Effective mass along ∇x from the ground state's density, in a square lattice with plane group p4gm

In the infinite continuum, H = −∇² + (∇²√ρ)/√ρ has ground state √ρ, where

ρ = 1 − 0.9 C₁ + 0.6 C₂
C₁ = cos x cos y
C₂ = sin 2x sin y − sin x sin 2y

For small k along ∇x the lowest band is φ|k|². Bound φ = m/m*, which is also a mean-field condensate's superfluid fraction at this density.

Bounds are rounded outwards (lower ones down, upper ones up). Percentages come from the printed numbers.

For periodic u, the state √ρ exp(iκ(x + u)) has energy κ²J, where J = ⟨ρ|∇(x + u)|²⟩ is a mean over the cell. The best u is exact to order κ², so φ = min J. Subdividing the cell proves 0.09 ≤ ρ ≤ 2.3, so φ ≥ 0.09. By Cauchy–Schwarz, any conserved current also gives a lower bound. A uniform one gives φ ≥ 1/⟨1/ρ⟩ ≥ 0.61, and straight streamlines (Leggett) the mean of each line's harmonic mean, φ ≥ 0.63. At fixed x, ρ averages to 1, so no u(x) improves on φ ≤ 1.

Any u has a residual r = ∇·ρ∇(x + u), and correcting it would lower J by exactly ⟨r (−∇·ρ∇)⁻¹ r⟩. Replacing ρ there by its extremes puts the minimum between J − R/0.09 and J − R/2.3, where R = ⟨r (−∇²)⁻¹ r⟩. These 15 waves are needed, with −∇²f = tf:

wave | t | mean square
f₁ = sin x cos y | 2 | 1/4
f₂ = cos 2x sin y | 5 | 1/4
f₃ = cos x sin 2y | 5 | 1/4
f₄ = sin y | 1 | 1/2
f₅ = sin 2x | 4 | 1/2
f₆ = sin 2x cos 2y | 8 | 1/4
f₇ = sin 3y | 9 | 1/2
f₈ = sin 3x cos y | 10 | 1/4
f₉ = sin x cos 3y | 10 | 1/4
f₁₀ = cos 3x sin 2y | 13 | 1/4
f₁₁ = cos 2x sin 3y | 13 | 1/4
f₁₂ = sin 4x | 16 | 1/2
f₁₃ = sin 3x cos 3y | 18 | 1/4
f₁₄ = sin 4x cos 2y | 20 | 1/4
f₁₅ = sin 2x cos 4y | 20 | 1/4

∇x·∇C₁ = −f₁ and ∇x·∇C₂ = 2 f₂ − f₃. So u = 0 has r = 0.9 f₁ + 1.2 f₂ − 0.6 f₃ and R = 0.9²×(1/4)/2 + 1.2²×(1/4)/5 + 0.6²×(1/4)/5 ≈ 0.1913, giving −1.13 ≤ φ ≤ 0.92, which gains nothing from below. Next vary u in f₁, f₂ and f₃.

−∇·(C₁∇f₁) = (1/2) f₅ + f₆
−∇·(C₂∇f₁) = (1/4) f₂ + (1/4) f₃ + (1/4) f₄ − (3/4) f₇ − (5/4) f₁₀ + (5/4) f₁₁
−∇·(C₁∇f₂) = f₃ + 2 f₁₀
−∇·(C₂∇f₂) = (1/4) f₁ − (5/4) f₈ − (5/4) f₉ + 2 f₁₂ + (9/4) f₁₃ − (5/2) f₁₄
−∇·(C₁∇f₃) = f₂ + (1/2) f₄ + (3/2) f₇ + 2 f₁₁
−∇·(C₂∇f₃) = (1/4) f₁ − (1/2) f₅ + (5/4) f₈ − (5/4) f₉ − (9/4) f₁₃ + (5/2) f₁₅

With coefficients c₁, c₂ and c₃, J = 1 − 0.45 c₁ − 0.6 c₂ + 0.3 c₃ + 0.5 c₁² + 0.075 c₁c₂ + 0.075 c₁c₃ + 1.25 c₂² − 0.45 c₂c₃ + 1.25 c₃². Near its minimum, u = 0.44 f₁ + 0.21 f₂ − 0.1 f₃ has J ≈ 0.824 and
r = 0.0035 f₁ − 0.006 f₂ + 0.023 f₃ − 0.111 f₄ + 0.168 f₅ + 0.396 f₆ + 0.063 f₇ + 0.2325 f₈ + 0.0825 f₉ + 0.708 f₁₀ − 0.51 f₁₁ − 0.252 f₁₂ − 0.4185 f₁₃ + 0.315 f₁₄ + 0.15 f₁₅.
Then R ≈ 0.0369 (its largest parts being 26% from f₁₀, 17% from f₄ and 14% from f₁₁), so 0.41 ≤ φ ≤ 0.81. The best u has the symmetry of ∇x·∇ρ, and all such waves up to a cutoff give:

symmetrized waves in u | J ≤ | φ ≥ | φ ≤ | width/(1 − φ) | time
5 with t ≤ 5 | 0.82 | 0.49 | 0.81 | 144% | 1 ms
11 with t ≤ 13 | 0.79 | 0.68 | 0.79 | 49% | 1 ms
25 with t ≤ 32 | 0.780 | 0.761 | 0.780 | 8.5% | 4 ms
56 with t ≤ 72 | 0.7778 | 0.7764 | 0.7778 | 0.63% | 2 ms
124 with t ≤ 157 | 0.777625 | 0.777599 | 0.777624 | 0.011% | 9 ms
273 with t ≤ 346 | 0.77762241 | 0.77762230 | 0.77762241 | 4.9×10⁻⁵% | 8 ms

So 1.28597116 ≤ m*/m ≤ 1.28597136. Second order in ρ − 1 gives 1 − 0.1913, which is provably too high, by about 14% of 1 − φ.

Changing the modulation gives:

ρ | second order | certified φ
1 − 0.45 C₁ + 0.3 C₂ | 0.952 | [0.951, 0.952]
1 + 0.45 C₁ − 0.3 C₂ | 0.952 | [0.945, 0.946]
1 + 0.6 C₂ | 0.910 | [0.894, 0.895]
1 − 0.9 C₁ | 0.899 | [0.883, 0.884]